The saturation field of the spin-1 XXZ bond-alternating chain with single-ion anisotropy and biquadratic exchange

Each cell n ∈ ℤ has spins aₙ and bₙ of length 1 (ħ = 1), and

H = H₀ − h Sᶻ_total, with H₀ = Σₙ [−(aˣₙbˣₙ + aʸₙbʸₙ) − 2 aᶻₙbᶻₙ + 0.75 (bˣₙaˣₙ₊₁ + bʸₙaʸₙ₊₁) + 1.5 bᶻₙaᶻₙ₊₁ − (aᶻₙ)² − (bᶻₙ)² − 0.25 (aₙ·bₙ)²].

Bracket h_sat, the least h at which the polarized state is a ground state.

Bounds, and their ratios to the one-magnon threshold h₁, are rounded outwards (lower ones down, upper ones up). Those ratios and the excesses come from the printed numbers.

The polarized state has ⟨H₀⟩ = −2 × 1 + 1.5 × 1 − 2 × 1 − 0.25 × 1 = −2.75 per cell. A magnon (one spin lowered by a step) of momentum k costs an eigenvalue of h + T, where the Hermitian matrix T has

T_aa = 1.5, T_bb = 1.5, T_ab = −1 + 0.75 e^(−ik).

With u = cos k, det(h + T) = h² + 3h + 1.5u + 0.6875. This is (h + 1.25)(h + 1.75) at k = 0 and (h − 0.25)(h + 3.25) at k = π. Over all k, the largest root in h occurs at k = π. Below it a magnon lowers the energy, so h_sat ≥ h₁ = 0.25, where det(h + T) = 1.5(u + 1).

N magnons that change H₀ by E prove h_sat ≥ −E/N. A site named twice is lowered twice. On Bloch sums of the magnon pairs a₁a₁, a₁b₁, a₁a₂ and b₁b₁ with momentum 0, H₀ changes by [[0.75, −0.75, 0, −0.25], [−0.75, 0.75, 0.75, −0.75], [0, 0.75, 3, 0], [−0.25, −0.75, 0, 0.75]], with lowest level at most −0.5165, so h_sat ≥ 0.2582, above h₁. Each row below limits the span from the first magnon to the last, in sites ordered a₁, b₁, a₂, …, which cramps the larger N.

N | greatest span | states | momentum | mean span | h_sat ≥ | above h₁?
2 | 48 | 98 | 0 | 0.9 | 0.45311 | yes
3 | 24 | 648 | π | 1.1 | 0.92104 | yes
4 | 12 | 860 | 0 | 1.0 | 1.53913 | yes
5 | 8 | 756 | π | 5.3 | 1.24782 | yes
6 | 6 | 432 | 0 | 4.8 | 1.14788 | yes

The four magnons favour a₁a₁b₁b₁ (97.7%), a₁a₁b₁a₂ (1.1%) and b₁a₂b₂b₂ (1.1%), with the rest spread over other configurations.

From above, H is the sum of the translates of

K = −(aˣ₁bˣ₁ + aʸ₁bʸ₁) − 2 aᶻ₁bᶻ₁ + (3/4) (bˣ₁aˣ₂ + bʸ₁aʸ₂) + (3/2) bᶻ₁aᶻ₂ − (1/2) [(aᶻ₁)² + (aᶻ₂)²] − (bᶻ₁)² − (1/4) (a₁·b₁)² − h[(1/2) (aᶻ₁ + aᶻ₂) + bᶻ₁],

whose polarized state lies below all its states with 1, 2, 3 and 4 magnons beyond h ≈ 2.317, 3.089, 0.725 and 1.045 respectively (no larger number needs more than the highest of these), so h_sat ≤ 3.089. Longer runs of sites, and added terms that cancel between translates, give these upper bounds:

best cluster tried of each length | equal shares | best terms added | excess over 1.53913 | time
a₁b₁a₂ | 3.089 | 1.5424 | 0.21% | 0.07 s
b₁…a₃ | 1.5420 | 1.5414 | 0.15% | 0.09 s
a₁…a₃ | 2.326 | 1.53938 | 0.016% | 0.2 s
b₁…a₄ | 1.5469 | 1.53924 | 0.0071% | 1 s

So 1.53913 ≤ h_sat ≤ 1.53924, which is 6.1 to 6.2 times h₁. The lower bound comes from the row with N = 4 and greatest span 12, and the upper from the row b₁…a₄, by separate certificates that are not printed.

With coupling g on (aₙ·bₙ)², and 2, 3 and 4 magnons kept within spans of only 32, 16 and 10 sites, which can understate or hide their binding:

g | h₁ | reached at | from 2 to 4 magnons | best upper bound on b₁…a₄
−0.125 | 0.25 | k = π | 1.5391 (N = 4) | 1.5393
−0.375 | 0.25 | k = π | 1.5391 (N = 4) | 1.5393
−0.5 | 0.25 | k = π | 1.5391 (N = 4) | 1.5393
−0.75 | 0.25 | k = π | 1.5392 (N = 4) | 1.5394
−1 | 0.25 | k = π | 1.5392 (N = 4) | 1.5394